Conditions for an energy difference from 2-RDM bounds: 6 electrons in 5 orbitals of formyl chloride

Formyl chloride (CHClO, SMILES O=CCl). Bond lengths in Å: O–C 1.18; C–Cl 1.74. We keep 6 electrons in 5 delocalized RHF/6-31G orbitals, named by their main parts, and freeze the other 26. Filled in the mean field: 1 = sp(O) − σ(C–Cl), 2 = sp(O) + σ(C–Cl), 3 = π(O–C). Empty: 4 = π*(O–C), 5 = σ*(C–Cl).

H = Σ h_pq E_pq + ½ Σ (pq|rs)(E_pq E_rs − δ_qr E_ps), where E_pq = a_p†a_q + b_p†b_q, and a and b annihilate up and down electrons. Our bounds are for this finite model, defined by these rounded integrals, with h_pq = h_qp, (pq|rs) = (qp|rs) = (rs|pq) and all others zero. All energies are in millihartree.
h11 = −3163, h22 = −2824, h33 = −2928, h44 = −2455, h55 = −1991, h12 = −325, h15 = 150, h25 = −254, h34 = −303
(11|11) = 589, (11|22) = 468, (11|33) = 509, (11|44) = 469, (11|55) = 385, (22|22) = 479, (22|33) = 407, (22|44) = 422, (22|55) = 458, (33|33) = 578, (33|44) = 530, (33|55) = 377, (44|44) = 549, (44|55) = 436, (55|55) = 527
(12|12) = 218, (13|13) = 49, (14|14) = 48, (15|15) = 52, (23|23) = 26, (24|24) = 23, (25|25) = 96, (34|34) = 166, (35|35) = 11, (45|45) = 24
(11|12) = 145, (11|15) = −18, (11|25) = 47, (11|34) = 116, (22|12) = −21, (22|15) = −13, (22|25) = 19, (22|34) = 13, (33|12) = 113, (33|15) = −43, (33|25) = 78, (33|34) = 90, (44|12) = 43, (44|15) = −57, (44|25) = 91, (44|34) = 3, (55|12) = −108, (55|15) = −40, (55|25) = 42, (55|34) = −69
(12|15) = 8, (12|25) = 25, (12|34) = 136, (13|14) = 34, (13|23) = 26, (13|24) = 30, (13|35) = −5, (13|45) = 8, (14|23) = 34, (14|24) = 14, (14|35) = 9, (14|45) = −14, (15|25) = −56, (15|34) = 27, (23|24) = 10, (23|35) = 7, (23|45) = −10, (24|35) = −8, (24|45) = 13, (25|34) = −21, (35|45) = −12

Let Δ be the energy of the lowest doublet with 5 electrons less that of the lowest singlet with 6, which is an ionization energy within these orbitals. The difference of two lower bounds only estimates Δ. A rigorous window takes each lower bound against the other state's upper bound, so its width is the sum of the two gaps. Which conditions narrow it? The variational 2-RDM (two-electron reduced density matrix) lower bound, or bootstrap, is a semidefinite program. Its unknowns are the one- and two-body moments (expectation values), and it minimizes ⟨H⟩ under conditions that the true state meets. The moments that it finds, the minimizer, need not be those of any state. They can be taken real, and averaged over spin rotations and the changes of orbitals' signs that leave H unchanged. For an open shell, averaging over rotations makes the program smaller but the bound weaker. We start with the sum rules ⟨N⟩ = 6, ⟨E_pq N⟩ = 6⟨E_pq⟩ and ⟨S²⟩ = 0 for the singlet, or ⟨N⟩ = 5, ⟨E_pq N⟩ = 5⟨E_pq⟩ and ⟨S²⟩ = ¾ for the doublet, and with ⟨O†O⟩ ≥ 0 for every O that removes two electrons (the P condition), adds two (Q) or moves one (G). At each step we try further conditions, going on to larger ones, up to a limit, if none gains much. We shortlist them by their results, and from that list keep for both states the cheapest that narrows the window at least two thirds as much as the best. Where a cost differs between the states we give the larger.

For orbital 1, say, α1 = a1†a1, β1 = b1†b1, α1′ = 1 − α1, n1 = E11, m1 = 2 − n1, q1 = n1 − 1, and S1 is its spin. Numbers are computed in floating point unless they are called proved. Proved bounds are rounded outwards. Unproved energies and gains can be off by 1 in their last digit, as we round them so that they add up. Working uses the printed numbers, an expectation value given without working uses the unrounded moments, and a 0 may be a small number rounded.

The upper bounds come from trial states. Their main configurations are given as the number of electrons in each orbital, with their weights rounded down.
With 6 electrons, the lowest singlet eigenvector is at −11282.117, with 22200 95.1%, 22020 3.6%, 20202 0.35%, 11202 0.25%, 22110 0.22%, 12111 0.08%.
With 5 electrons, the lowest doublet eigenvector is at −10693.769, with 22100 93.1%, 22010 3.7%, 21101 1.4%, 12101 0.48%, 20102 0.31%, 11102 0.23%.
They put Δ at 588.348.

Step 1. P, Q and G leave gaps of 1.467 and 2.335. So the difference of the two lower bounds has an error of −0.868, and the window on Δ has width 3.802.

We look at the singlet. We show a few of the moments, rounded, in units of 10⁻⁴. We mostly pick ones that differ a lot from the trial state's, or that a test below depends on.
moment | meaning | trial state | minimizer
m2m3 | holes in orbital 2 times holes in π(O–C) | 16 | 61
m2n4 | holes in orbital 2 times electrons in π*(O–C) | 22 | 77
m3n5 | holes in π(O–C) times electrons in σ*(C–Cl) | 30 | 87
n4n5 | electrons in π*(O–C) times electrons in σ*(C–Cl) | 30 | 101
E21 | an electron from orbital 1 to orbital 2 | 70 | 74
E52² | a pair from orbital 2 to σ*(C–Cl) | −1210 | −1308
E21n4 | an electron from orbital 1 to orbital 2, times electrons in π*(O–C) | 5 | 32
Against the trial state, the minimizer changes the terms of H that move no electrons by +2.10. Among the others, it saves most on moving a pair from orbital 2 to σ*(C–Cl) (−0.94), then an electron from orbital 1 to orbital 2 (−0.71), then a pair from π(O–C) to π*(O–C) (−0.61).
With K = n4 + n5 electrons excited, ⟨K(K − 1)⟩/⟨K⟩ would be 1 for double excitations alone. It is 1.00 in the trial state and 1.18 in the minimizer, whose excitations come in larger bunches.

To find the numbered tests, we scan thousands of simple inequalities at the minimizer, and pick a few that it breaks, favouring short ones with a large estimated gain.

Erdahl's T1 condition is ⟨O†O + OO†⟩ ≥ 0 for any sum O of products of three annihilators. The three-body terms cancel.
(1) This tests the amplitude for moving an electron from orbital 1 to orbital 2 with the T1 operators u = a2b4a5, v = a1b4a5 and w = a3a5b5, writing (u,v) for ⟨u†v + vu†⟩.
(u,u) = ⟨α2β4α5 + α2′β4′α5′⟩ = ⟨α2′ − α2′β4 − α2′α5 + β4α5⟩ = 61 − 19 − 60 + 26 = 8
(v,v) = ⟨α1β4α5 + α1′β4′α5′⟩ = ⟨α1′ − α1′β4 − α1′α5 + β4α5⟩ = 35 − 15 − 32 + 26 = 14
(w,w) = ⟨α3α5β5 + α3′α5′β5′⟩ = ⟨α3′ − α3′α5 − α3′β5 + α5β5⟩ = 395 − 21 − 23 + 87 = 438
(u,v) = ⟨−a2†a1 + a2†a1β4 + a2†a1α5⟩ = −37 + 9 + 39 = 11
(u,w) = ⟨−a3†b5†b4a2⟩ = −55
(v,w) = ⟨−a3†b5†b4a1⟩ = 39
For O = 7u − 5v + w, (O,O) = 49(8) + 25(14) + 438 − 70(11) + 14(−55) − 10(39) = −750, which is impossible. The trial state gives 97.

We look at the doublet.
moment | meaning | trial state | minimizer
m1m2 | holes in orbital 1 times holes in orbital 2 | 40 | 150
m1n4 | holes in orbital 1 times electrons in π*(O–C) | 71 | 148
m1n5 | holes in orbital 1 times electrons in σ*(C–Cl) | 136 | 231
S3·S5 | spin correlation of π(O–C) and σ*(C–Cl) | 13 | 51
E51E43 | electrons from orbital 1 to σ*(C–Cl) and from π(O–C) to π*(O–C) | −395 | −774
Against the trial state, the minimizer changes the terms of H that move no electrons by +1.75. Among the others, it saves most on moving two electrons from orbital 1 and π(O–C) to π*(O–C) and σ*(C–Cl) (−1.93), then two electrons from orbitals 1 and 2 to π(O–C) and π*(O–C) (−1.60), then a pair from orbital 2 to σ*(C–Cl) (−1.39).

(2) X = α4 + α5 − α1′ takes integer values, so X(X − 1) ≥ 0.
⟨½X(X − 1)⟩ = ⟨α1′ − α1′α4 − α1′α5 + α4α5⟩ = 85 − 36 − 74 + 17 = −8, which is impossible. The trial state gives 9.

T2 is like T1, but for products of a creator followed by two annihilators. T2′ extends T2 by letting each of its two squares add its own single annihilators, on any of the same orbitals, to O. Braces limit O to some orbitals. Three sets in braces give the orbitals for each of O's three factors. We can ask that a few orbitals have a positive reduced density matrix, with only the electron numbers and spins that the other orbitals can complete. Its higher moments are new unknowns, shared with any other condition on those orbitals.
A condition's cost is its number of Lagrange multipliers: one for an equation or inequality, and r(r + 1)/2 for each spin block with r rows, which makes 1000 for P, Q and G. Its gain is the rise in the bound when we add it and solve again.
To search for good orbitals for a type of condition, we estimate the gains of many choices for one state, solve with up to three of the most promising, and list the best for that state. Other candidates may just take the orbitals of a numbered test. In all we solve with 16 conditions, and list 7.
condition | cost | singlet's gain | doublet's gain | error | width
(1) with any coefficients | 6 | 0.383 | 0.027 | −1.224 | 3.392
(2) for every choice of orbitals | 10 | 0.000 | 0.046 | −0.822 | 3.756
T2′ on {1,2} | 81 | 0.017 | 0.000 | −0.885 | 3.785
T2′ on {3,4} | 81 | 0.002 | 0.017 | −0.853 | 3.783
density matrix of {1,2,5} | 103 | 0.321 | 0.430 | −0.759 | 3.051
T2′ on {3}†{2,5}{1,2,5} | 142 | 0.072 | 0.168 | −0.772 | 3.562
T1 on {1,2}{3,4}{3,4,5} | 157 | 0.040 | 0.534 | −0.374 | 3.228
We keep the density matrix of {1,2,5}, and the gaps become 1.146 and 1.905.

Step 2. The doublet has the larger gap. The unit is now 10⁻⁵.
moment | meaning | trial state | minimizer
m1n4 | holes in orbital 1 times electrons in π*(O–C) | 709 | 1176
m2n5 | holes in orbital 2 times electrons in σ*(C–Cl) | 3377 | 3725
S2·S3 | spin correlation of orbital 2 and π(O–C) | −105 | −305
S3·S5 | spin correlation of π(O–C) and σ*(C–Cl) | 131 | 679
E41E32 | electrons from orbital 1 to π*(O–C) and from orbital 2 to π(O–C) | −3155 | −4914

The negative eigenvalues of the whole T1 matrix, over spin orbitals, add up to −3128 in those units, with most weight on products of the orbitals 235 (21%), 124 (11%), 134 (11%) and 135 (7%). Those of T2 add up to −10404, led by 5†35 (8%), 4†14 (7%), 5†14 (6%) and 4†24 (5%).

(3) This tests the amplitude for moving an electron from orbital 1 to orbital 2 with the T1 operators u = a2b3a5, v = a1b3a5 and w = a2a3b5.
(u,u) = ⟨α2β3α5 + α2′β3′α5′⟩ = ⟨α2′ − α2′β3 − α2′α5 + β3α5⟩ = 1457 − 695 − 1314 + 620 = 68
(v,v) = ⟨α1β3α5 + α1′β3′α5′⟩ = ⟨α1′ − α1′β3 − α1′α5 + β3α5⟩ = 798 − 413 − 557 + 620 = 448
(w,w) = ⟨α2α3β5 + α2′α3′β5′⟩ = ⟨α2′ − α2′α3 − α2′β5 + α3β5⟩ = 1457 − 898 − 548 + 620 = 631
(u,v) = ⟨−a2†a1 + a2†a1β3 + a2†a1α5⟩ = −659 + 174 + 761 = 276
(u,w) = ⟨−a3†b5†b3a5⟩ = 453
(v,w) = 0
For O = 2u − v − w, (O,O) = 4(68) + 448 + 631 − 4(276) − 4(453) + 2(0) = −1565, which is impossible. The trial state gives 744.

(4) X = β3 + β4 + α5 − α1′ − α2′ takes integer values, so X(X − 1) ≥ 0.
⟨½X(X − 1)⟩ = ⟨α1′ + α2′ + α1′α2′ − α1′β3 − α1′β4 − α1′α5 − α2′β3 − α2′β4 − α2′α5 + β3β4 + β3α5 + β4α5⟩ = 798 + 1457 + 106 − 413 − 290 − 557 − 695 − 198 − 1314 + 157 + 620 + 176 = −153, which is impossible. The trial state gives 15.9.

We solve with 20 conditions, and list 10.
condition | cost | singlet's gain | doublet's gain | error | width
(4) alone | 1 | 0.000 | 0.180 | −0.579 | 2.871
T1 on {3}{5}{1,2} | 13 | 0.003 | 0.322 | −0.440 | 2.726
T2 on {3,5} | 39 | 0.004 | 0.000 | −0.763 | 3.047
T2 on {3,4} | 39 | 0.004 | 0.001 | −0.762 | 3.046
T1 on {5}{1,2}{3,4} | 46 | 0.043 | 0.358 | −0.444 | 2.650
T2′ on {3,4} | 81 | 0.004 | 0.003 | −0.760 | 3.044
(3) for every choice of orbitals | 120 | 0.000 | 0.187 | −0.572 | 2.864
T2 on {1,2,5}†{3}{1,2,5} | 216 | 0.049 | 0.380 | −0.428 | 2.622
T1 on {1,2,3,5} | 220 | 0.020 | 0.385 | −0.394 | 2.646
T1 on {3,4,5}{3,4,5}{1,2,4,5} | 379 | 0.808 | 0.946 | −0.621 | 1.297
We keep T1 on {3,4,5}{3,4,5}{1,2,4,5}, and the gaps become 0.338 and 0.959.

Step 3. The doublet has the larger gap. The unit is now 10⁻⁴.
moment | meaning | trial state | minimizer
m1m2 | holes in orbital 1 times holes in orbital 2 | 40 | 71
S2·S3 | spin correlation of orbital 2 and π(O–C) | −10 | −21
S3·S5 | spin correlation of π(O–C) and σ*(C–Cl) | 13 | 28
E41² | a pair from orbital 1 to π*(O–C) | −584 | −719
E51E43 | electrons from orbital 1 to σ*(C–Cl) and from π(O–C) to π*(O–C) | −395 | −506

We solve with 12 conditions, and list 7.
condition | cost | singlet's gain | doublet's gain | error | width
T1 on {1}{3,4}{1,2,5} | 65 | 0.000 | 0.026 | −0.595 | 1.271
T2′ on {1,2} | 81 | 0.000 | 0.000 | −0.621 | 1.297
T2 on {3,4}†{1,2,5}{1,2,5} | 192 | 0.067 | 0.014 | −0.674 | 1.216
T2′ on {1,2,5}†{3}{1,2,5} | 396 | 0.001 | 0.016 | −0.606 | 1.280
density matrices of {1,2,3}, {1,2,4}, {1,3,4} and {2,3,4} | 412 | 0.046 | 0.116 | −0.551 | 1.135
T2 on {1,2,5}†{3,4}{1,2,5} | 837 | 0.181 | 0.076 | −0.726 | 1.040
all of T1 | 875 | 0.218 | 0.420 | −0.419 | 0.659
We keep all of T1, and the gaps become 0.120 and 0.539.

Step 4. The doublet has the larger gap.
moment | meaning | trial state | minimizer
m2q3 | holes in orbital 2 times excess electrons in π(O–C) | −2 | 14
S2·S3 | spin correlation of orbital 2 and π(O–C) | −10 | −20
S3·S5 | spin correlation of π(O–C) and σ*(C–Cl) | 13 | 26
E41² | a pair from orbital 1 to π*(O–C) | −584 | −660
E51E43 | electrons from orbital 1 to σ*(C–Cl) and from π(O–C) to π*(O–C) | −395 | −469

We solve with 7 conditions, and list 3.
condition | cost | singlet's gain | doublet's gain | error | width
T2 on {1,2} | 39 | 0.000 | 0.000 | −0.419 | 0.659
density matrix of {1,3,4,5} | 750 | 0.058 | 0.346 | −0.131 | 0.255
T2′ on {2,3,4,5}†{4}{1,2,3,4} | 819 | 0.000 | 0.022 | −0.397 | 0.637
We keep the density matrix of {1,3,4,5}, and the gaps become 0.062 and 0.193.

For comparison, P, Q and G would leave 0.171 and 0.731 with all of T1 at a cost of 875, or 0.010 and 0.049 with all of T2′ at a cost of 10455.

For the member of the multiplet with Sz = S, which S₊ annihilates, instead of the average over rotations, P, Q and G alone would cost 2795 and leave an energy gap of 0.508 for the doublet.

For the conditions that we kept, the Lagrange multipliers write H as a constant plus terms with nonnegative expectation values (a sum-of-squares certificate, too long to print). Rounding them and the trial states, checking in exact arithmetic and rounding the result outwards proves −11282.179 ≤ E(singlet) ≤ −11282.116 and −10693.962 ≤ E(doublet) ≤ −10693.769.
So 588.154 ≤ Δ ≤ 588.410.